Free energy of a mixed-spin Heisenberg cluster of five sites

Quantum spins a, b, c, e of size 1 and d of size 1/2 have H = ΣJ S·S′ = −(a·e + b·c) + b·d + c·d + d·e. With ħ and Boltzmann's constant 1, bound F = −T ln Z at T = 1.

Bounds are rounded outwards (lower ones down, upper ones up), and the gaps between them come from the printed numbers.

There are 3⁴ × 2 = 162 states. With X = S(S + 1) = 2 and 3/4, the means mₙ of Hⁿ over them are m₁ = 0, m₂ = ΣJ²XX′/3 = (2×2² + 3×(3/4)×2)/3 = 25/6 and, with one triangle, bcd, m₃ = (2/3)ΣΠ(JX) − ΣJ³XX′/6 = (2/3)(−3) − (−7/2)/6 = −17/12. Exact integer traces give the next ones as 1015/24, −4255/144, 158125/288, −90965/192.

Adding angular momenta, −a·e ≥ −1, −b·c ≥ −1 and d·(b + c + e) ≥ −2, so H ≥ −4. Likewise −a·e ≤ 2, −b·c ≤ 2 and d·(b + c + e) ≤ 3/2, so H ≤ 11/2.

Z/162 is the mean over the spectrum of φ(x) = exp(−x), whose derivatives alternate in sign. A Gauss, Radau or Lobatto rule replaces the spectrum by a few weighted nodes with the same first K moments. It fixes none, one or both of those two ends as nodes, and the others are the roots of an orthogonal polynomial. By Hermite's remainder it overestimates Z if it has a node at −4, and otherwise underestimates it.
K = 2: Radau gives (25/121) φ(−4) + (96/121) φ(25/24) ≈ 11.28 + 0.28, so F ≥ −7.536.
   Radau gives (363/413) φ(−25/33) + (50/413) φ(11/2) ≈ 1.875 + 0.0005, so F ≤ −5.716.
K = 3: Lobatto gives 0.15519 φ(−4) + 0.7940 φ(46/107) + 0.05080 φ(11/2) ≈ 8.473 + 0.517 + 0.0002, so F ≥ −7.284.
   Gauss, from the roots of 150x² + 51x − 625, gives 0.45850 φ(−2.2183) + 0.5415 φ(1.878) ≈ 4.214 + 0.083, so F ≤ −6.545.
K = 4: Radau, from the roots of 3142x² − 5973x − 5757, gives 0.10722 φ(−4) + 0.57327 φ(−0.70350) + 0.3195 φ(2.605) ≈ 5.854 + 1.158 + 0.024, so F ≥ −7.039.
   Radau, from the roots of 8386x² + 12533x − 27607, gives 0.33674 φ(−2.7095) + 0.6384 φ(1.215) + 0.02486 φ(11/2) ≈ 5.058 + 0.189 + 0.0001, so F ≤ −6.745.
K = 5: Lobatto, from the roots of 338622x² − 319765x − 759721, gives 0.0956256 φ(−4) + 0.478246 φ(−1.0984) + 0.415326 φ(2.0427) + 0.0108024 φ(11/2) ≈ 5.221 + 1.434 + 0.054 + 4×10⁻⁵, so F ≥ −6.992.
   Gauss, from the roots of 66012x³ + 25020x² − 661515x − 10733, gives 0.194550 φ(−3.35314) + 0.5841 φ(−0.01622) + 0.2213 φ(2.990) ≈ 5.563 + 0.594 + 0.011, so F ≤ −6.906.
K = 6: Radau, from the roots of x³ − 2.3383x² − 4.8555x + 4.8162, gives 0.082194 φ(−4) + 0.2920 φ(−1.811) + 0.4848 φ(0.7921) + 0.1410 φ(3.357) ≈ 4.488 + 1.786 + 0.220 + 0.005, so F ≥ −6.960.
   Radau, from the roots of x³ + 1.4450x² − 8.4281x − 3.6717, gives 0.16048 φ(−3.5352) + 0.5319 φ(−0.4146) + 0.3018 φ(2.505) + 0.005825 φ(11/2) ≈ 5.505 + 0.805 + 0.025 + 2×10⁻⁵, so F ≤ −6.933.

Twenty traces took <0.01 s. Gaps are relative to −T ln 162 − F, which is 1.86 at the last row's midpoint, and K = 11 is skipped.
K | F ≥ | F ≤ | gap
6 | −6.960 | −6.933 | 1.5%
7 | −6.9534 | −6.9471 | 0.34%
8 | −6.9499 | −6.9485 | 0.075%
9 | −6.94940 | −6.94910 | 0.016%
10 | −6.949238 | −6.949184 | 0.0029%
12 | −6.9492212 | −6.9492197 | 8.1×10⁻⁵%
For the lower bound at K = 6, the bond-by-bond floor −5 gives −6.986, and the floor −3.98 from a certified diagonalization gives −6.959.

The susceptibility has χT = tr M²e^(−H/T)/Z, with M = ΣSᶻ. The same rules bound that trace, on the spectrum weighted by M², and it is divided by the opposite bound on Z. The mean of M² over all states is ΣX/3 = 35/12, that of M²H is (2/9)ΣJXX′ = −7/9, and higher powers of H give 775/72, −255/16, 98771/864, −1424507/5184. With K = 12:
T | F ≥ | F ≤ | χT ≥ | χT ≤
4 | −20.879 | −20.878 | 3.076 | 3.077
2 | −11.215 | −11.214 | 3.208 | 3.209
1 | −6.950 | −6.949 | 3.530 | 3.531
1/2 | −5.259 | −5.258 | 4.093 | 4.097
1/4 | −4.555 | −4.545 | 4.56 | 4.80